Classical Heisenberg spins on the body-centred tetragonal lattice, with J₁, J₂ and J₄

The infinite body-centred tetragonal lattice consists of the integer points (x, y, z) with all three coordinates even or all odd, with metric R² = x² + y² + 3z². Each site has a classical unit vector S in three dimensions, and H = Σ J Sᵢ·Sⱼ, counting each pair once, with couplings labelled by symmetry class.

class | R² | example | pairs per site
1 | 4 | (0,0,0) to (2,0,0) | 2
2 | 5 | (0,0,0) to (1,1,1) | 4
4 | 12 | (0,0,0) to (0,0,2) | 1

Bound the ground-state energy per site, E₀, for (J₁, J₂, J₄) = (−3, 1, 1), (6, 4, 1), (5, −3, −3) and (−6, −4, 3).

The Luttinger–Tisza method relaxes |S| = 1 on every site to ⟨|S|²⟩ = 1 on average. The energy is then a quadratic form in Fourier modes, so E₀ ≥ min λ(k), where λ is Λ = ½ Σ J e^(ik·r), summed over the separations r. Here k·r = ux + vy + wz.
Λ = J₁(cos 2u + cos 2v) + 4J₂ cos u cos v cos w + J₄ cos 2w

Symmetric points of the zone give:
k₁ = (0°, 0°, 0°): 2J₁ + 4J₂ + J₄
k₂ = (90°, 90°, 0°): J₄ − 2J₁
k₃ = (90°, 0°, 90°): −J₄
k₄ = (0°, 0°, 180°): 2J₁ − 4J₂ + J₄
k₅ = (90°, 90°, 90°): −2J₁ − J₄

For (−3, 1, 1), in terms of each class's mean C = ⟨Sᵢ·Sⱼ⟩, the energy per site is E = −6C₁ + 4C₂ + C₄ ≥ −11. A squared sum of the spins a, b, c, … of a cluster is never negative, and averaging it over the cluster's symmetry images constrains these means. Brackets give the classes of its pairs.
On the triangle a (0,0,0), b (1,1,1), c (0,0,2) [ab, bc in class 2; ac in 4], ⟨|a + 2b + c|²⟩ = 6 + 8C₂ + 2C₄, so L₁ = 3 + 4C₂ + C₄ ≥ 0. So E + 9 = L₁ + 6(1 − C₁) ≥ 0.
In floating point, λ = −1, 7, −1, −9, 5 at the symmetric points. The least found is −9, at k₄.
Collinear spins at azimuth k·r on the site at r, with k = (0°, 0°, 180°), all at polar angle 90° (as whenever none is given), have C = (1, −1, 1) and E = −9. So E₀ = −9. Relative to the size of the upper bound, the gaps were 22% (bonds) and 0 (squares). The lower bound used only ⟨|S|²⟩ = 1, so it holds for every mode. The uniform mode has eigenvalue −1, so at magnetization M, E ≥ −9 + 8M², and a field h ≥ 16, which adds −hM, saturates the spins.

For (6, 4, 1), E = 12C₁ + 16C₂ + C₄ ≥ −29.
On the tetrahedron a (0,0,0), b (2,0,0), c (1,−1,1), d (1,1,1) [ab, cd in 1; ac, ad, bc, bd in 2], ⟨|a + b + c + d|²⟩ = 4 + 4C₁ + 8C₂, so L₂ = 1 + C₁ + 2C₂ ≥ 0. So E + 13 = 8L₂ + 4(1 + C₁) + (1 + C₄) ≥ 0.
Here λ = 29, −11, −1, −3, −13 at the symmetric points. The least found is −13, at k₅.
Coplanar spins with k = (90°, 90°, 90°) have C = (−1, 0, −1) and E = −13. So E₀ = −13. The gaps were 123% (bonds) and 0 (squares).

For (5, −3, −3), E = 10C₁ − 12C₂ − 3C₄ ≥ −25.
On the sites of L₂, ⟨|a + b − c − d|²⟩ = 4 + 4C₁ − 8C₂, so L₃ = 1 + C₁ − 2C₂ ≥ 0. So E + 13 = 6L₃ + 4(1 + C₁) + 3(1 − C₄) ≥ 0.
Here λ = −5, −13, 3, 19, −7 at the symmetric points. The least found is −13, at k₂.
Collinear spins with k = (90°, 90°, 0°) have C = (−1, 0, 1) and E = −13. So E₀ = −13. The gaps were 92% (bonds) and 0 (squares).

For (−6, −4, 3), E = −12C₁ − 16C₂ + 3C₄ ≥ −31.
On the sites of L₁, ⟨|2b − a − c|²⟩ = 6 − 8C₂ + 2C₄, so L₄ = 3 − 4C₂ + C₄ ≥ 0. So E + 25 = 3L₄ + 12(1 − C₁) + 4(1 − C₂) ≥ 0.
Here λ = −25, 15, −3, 7, 9 at the symmetric points. The least found is −25, at k₁.
Collinear spins with k = (0°, 0°, 0°) have C = (1, 1, 1) and E = −25. So E₀ = −25. The gaps were 24% (bonds) and 0 (squares).